15 free fermions in a polyomino of 15 squares

· · · · A · · ·
· · · B C D E F
· · G H I · J ·
K L M N O · · ·

A to O are unit squares. Spinless fermions fill the lowest 15 levels λₙ of the continuum −∇² in their union, which has hard walls. Bound each level and the total energy. Is Weyl's two-term formula a bound?

Bounds are rounded outwards (lower ones down, upper ones up). Gaps and percentages come from the printed numbers.

With area 15, the Li–Yau bound on the sum is 2π×15²/15 ≥ 94.24. Cutting the region into rectangles, and freeing each side that isn't entirely wall, lowers every level. A rectangle's levels are π² times the sum of (half-waves/length)² along x and y:

piece | size | hard on | levels/π²
A | 1×1 | left, right, top | 1 + (1/2)² = 5/4; too high: 1 + (3/2)² = 13/4
BC | 2×1 | left | (1/4)² + 0 = 1/16; (3/4)² + 0 = 9/16; (1/4)² + 1 = 17/16; too high: (3/4)² + 1 = 25/16
D | 1×1 | bottom, top | 0 + 1 = 1; too high: 1 + 1 = 2
E | 1×1 | top | 0 + (1/2)² = 1/4; 1 + (1/2)² = 5/4; too high: 0 + (3/2)² = 9/4
F | 1×1 | right, bottom, top | (1/2)² + 1 = 5/4; too high: (3/2)² + 1 = 13/4
GHIMNO | 3×2 | right, bottom | (1/6)² + (1/4)² = 13/144; (1/2)² + (1/4)² = 5/16; (1/6)² + (3/4)² = 85/144; (5/6)² + (1/4)² = 109/144; (1/2)² + (3/4)² = 13/16; too high: (5/6)² + (3/4)² = 181/144
J | 1×1 | left, right, bottom | 1 + (1/2)² = 5/4; too high: 1 + (3/2)² = 13/4
KL | 2×1 | left, bottom, top | (1/4)² + 1 = 17/16; too high: (3/4)² + 1 = 25/16

Hard partitions raise every level:

piece | size | levels/π²
A, J | 1×1 | 1 + 1 = 2; too high: 1 + 2² = 5
BCDEF | 5×1 | (1/5)² + 1 = 26/25; (2/5)² + 1 = 29/25; (3/5)² + 1 = 34/25; (4/5)² + 1 = 41/25; 1 + 1 = 2; too high: (6/5)² + 1 = 61/25
GHIMNO | 3×2 | (1/3)² + (1/2)² = 13/36; (2/3)² + (1/2)² = 25/36; (1/3)² + 1 = 10/9; 1 + (1/2)² = 5/4; (2/3)² + 1 = 13/9; 1 + 1 = 2; too high: (4/3)² + (1/2)² = 73/36
KL | 2×1 | (1/2)² + 1 = 5/4; 1 + 1 = 2; too high: (3/2)² + 1 = 13/4

Crouzeix–Raviart levels μₙ on triangles of diameter at most h give 1/λₙ ≤ 1/μₙ + (0.1893h)² (Liu). This proves λ₁₈ ≥ 21.1, which lets the Lehmann–Goerisch method turn 17 piecewise polynomial Ritz functions into lower bounds. Level by level, there are four lower bounds and two upper ones:

n | ≥ cut | ≥ enclosing 8×4 box | ≥ Liu | ≥ Lehmann | ≤ Ritz | ≤ partitioned
1 | 0.61 | 0.77 | 2.60 | 2.63022 | 2.63024 | 3.57
2 | 0.89 | 1.23 | 4.91 | 4.97024 | 4.97027 | 6.86
3 | 2.46 | 2.00 | 6.65 | 6.73110 | 6.73113 | 10.27
4 | 3.08 | 2.62 | 7.90 | 8.05915 | 8.05923 | 10.97
5 | 5.55 | 3.08 | 8.55 | 8.69849 | 8.69856 | 11.45
6 | 5.82 | 3.08 | 10.15 | 10.28992 | 10.28998 | 12.34
7 | 7.47 | 3.85 | 11.50 | 11.64440 | 11.64447 | 12.34
8 | 8.01 | 4.47 | 12.01 | 12.16627 | 12.16634 | 13.43
9 | 9.86 | 4.93 | 12.80 | 13.00589 | 13.00597 | 14.26
10 | 10.48 | 5.70 | 13.33 | 13.52794 | 13.52801 | 16.19
11 | 10.48 | 6.16 | 14.51 | 14.74345 | 14.74357 | 19.74
12 | 12.33 | 6.16 | 14.85 | 15.07644 | 15.07652 | 19.74
13 | 12.33 | 6.32 | 16.22 | 16.50731 | 16.50749 | 19.74
14 | 12.33 | 6.93 | 17.57 | 17.90279 | 17.90308 | 19.74
15 | 12.33 | 8.01 | 19.08 | 19.43228 | 19.43452 | 19.74

Below, bracketing sums the cut and partitioned columns, and the finer Liu row and the last row sum theirs. The other rows are separate runs. Rows with a polynomial degree use Lehmann–Goerisch and Ritz, on meshes that are plain or graded towards the re-entrant corners. Liu's totals are compared with the last upper bound.

method | size | total ≥ | total ≤ | gap/upper | time
bracketing | 8 and 5 pieces | 114 | 211 | 46% | –
Liu, h = 0.50 | 334 edges | 143.6 | – | 18% | 30 ms
Liu, h = 0.13 | 5656 edges | 172.6 | – | 1.6% | 0.4 s
degree 2 | 95 functions | no bound, as Ritz value 17 is 23.44 | 187.3 | – | 4 ms
degree 3 | 232 functions | 170.1 | 176.6 | 3.7% | 20 ms
degree 3, graded | 946 functions | 173.9 | 175.7 | 1.0% | 40 ms
degree 5, graded | 4746 functions | 175.3858 | 175.3894 | 0.0021% | 0.3 s

With perimeter 26, Weyl's (15λ − 26√λ)/(4π) = n − 1/2 gives 3.80, 5.21, 6.52, 7.76, 8.96, 10.1, 11.3, 12.4, 13.5, 14.6, 15.7, 16.7, 17.8, 18.8, 19.9. It is over 0.6% too high for n = 1, 2, 5, 8, 9, 10, 11, 12, 13, 14 and 15 and over 0.6% too low for n = 3, 4, 6 and 7, so it bounds the levels from neither side. Its total is 183.